13 to 80 nucleons held together by a nuclear force without exchange

N identical fermions move in the three-dimensional continuum at zero total momentum, with H = Σpᵢ²/2m + Σv(rᵢⱼ) over all pairs and v(r) = −32 exp(−(r/2)²). Units are MeV and fm, with ħ²/m = 41.47. They have four spin–isospin states. Bound the bottom E of the spectrum when these hold 4 + 3 + 3 + 3, 7 + 7 + 7 + 7 or 20 + 20 + 20 + 20 particles.

Bounds are rounded outwards (lower ones down, upper ones up), with each boson energy in the summary rounded up. Gaps come from the printed numbers.

Pairs. At zero total momentum H is the sum over pairs of ap² + v with a = 82.94/N (Hall–Post), so an even pair is above that operator's lowest even level, and an odd pair above its lowest odd one (0 if there is none). Even pairs outnumber odd ones by at most Σ(column − row) over the Young diagram whose columns are the spin populations.
Stars. H is also half the sum, over each choice of a central particle, of the others moving independently around it in ap² + v with a = 41.47/(N − 1) (Lévy-Leblond). They must fill its levels by Pauli's rule. Let Fₙ be the sum of the lowest n states; labels such as 1p count the levels within a partial wave. A spin state with n particles then contributes [(N − n)Fₙ + nFₙ₋₁]/2.
Upper bounds come from determinants of oscillator orbitals, the lowest being exp(−r²/2s), filled in the order x, y, z, xx, xy, xz, yy, …. With Q quanta, their internal kinetic energy is 41.47(Q + (3/2)(N − 1))/2s, and their potential energy is a sum of Talmi integrals Iₖ, the means of v in the densities r²ᵏ exp(−r²/2s). As v is concave in r², any tangent α + λr² lies above it, and that solvable problem bounds E from the same side (envelope theory).

N = 4 + 3 + 3 + 3. At a = 6.38 the even and odd levels are at least −13.73 and −4.14. The diagram gives 3, so on average at least 37.5 of the 78 pairs are odd, and E ≥ 40.5 × (−13.73) + 37.5 × (−4.14) ≥ −712. At a ≈ 3.456 the lowest states are at or above −17.91 (1s) and −9.80 (1p ×3), so E ≥ 4.5 F₄ + 17 F₃ + 4.5 F₂ = 4.5 × (−47.31) + 17 × (−37.51) + 4.5 × (−27.71) ≥ −976. The determinant has Q = 9 and ⟨H⟩ = 559.845/s + 33I₀ + (63/2)I₁ + (27/2)I₂. At s = 0.782, I₀, I₁, … ≈ −19.5056, −14.0227, −10.0810, so ⟨H⟩ ≈ 716 − 1221 and E ≤ −505. The tangent at r = 1.7 has α ≈ −26.76 and λ ≈ 3.884, so E ≤ 78α + 27√(1078.22λ) ≤ −340.

N = 7 + 7 + 7 + 7. At a ≈ 2.962 the even and odd levels are at least −18.84 and −11.14. The diagram gives −42, so at least 210 of the 378 pairs are odd, and E ≥ 168 × (−18.84) + 210 × (−11.14) ≥ −5505. At a ≈ 1.536 the lowest states are at or above −22.23 (1s), −16.24 (1p ×3), −11.33 (2s) and −10.72 (1d ×5), so E ≥ 42 F₇ + 14 F₆ = 42 × (−103.72) + 14 × (−93.00) ≥ −5659. The determinant has Q = 36 and ⟨H⟩ = (634491/400)/s + (3387/32)I₀ + (1207/8)I₁ + (653/16)I₂ + (403/8)I₃ + (963/32)I₄. At s = 0.476, I₀, I₁, … ≈ −23.2311, −18.7650, −15.1575, −12.2435, −9.88978, so ⟨H⟩ ≈ 3332.4 − 6823.0 and E ≤ −3490. The tangent at r = 1.51 has α ≈ −28.412 and λ ≈ 4.5241, so E ≤ 378α + 76.5√(2322.32λ) ≤ −2898.

N = 20 + 20 + 20 + 20. At a ≈ 1.037 the even and odd levels are at least −23.86 and −18.78. The diagram gives −640, so at least 1900 of the 3160 pairs are odd, and E ≥ 1260 × (−23.86) + 1900 × (−18.78) ≥ −65746. At a ≈ 0.5249 the lowest states are at or above −26.11 (1s), −22.35 (1p ×3), −18.94 (2s), −18.73 (1d ×5), −15.61 (2p ×3) and −15.27 (1f ×7), so E ≥ 120 F₂₀ + 40 F₁₉ = 120 × (−359.47) + 40 × (−344.20) ≥ −56905. The determinant has Q = 180 and ⟨H⟩ = (2475759/400)/s + ⟨V⟩. At s = 0.248, ⟨H⟩ ≈ 24957.2 − 66536.9 and E ≤ −41579. The tangent at r = 1.29 has α ≈ −29.8912 and λ ≈ 5.27731, so E ≤ 3160α + 298.5√(6635.2λ) ≤ −38599.

Summary. The first bound puts every pair in the even level. The gap is between the best lower bound and the upper one, relative to the size of the lower bound.
N | no Pauli rule | parity | stars | upper bound | gap
4 + 3 + 3 + 3 | −1071 | −712 | −976 | −505 | 29% (parity)
7 + 7 + 7 + 7 | −7122 | −5505 | −5659 | −3490 | 37% (parity)
20 + 20 + 20 + 20 | −75398 | −65746 | −56905 | −41579 | 27% (stars)
Subtracting the energy of a Gaussian state of as many bosons proves that antisymmetry costs at least −712 + 1062 = 350 for N = 13, −5505 + 7108 = 1603 for N = 28 and −56905 + 75366 = 18461 for N = 80.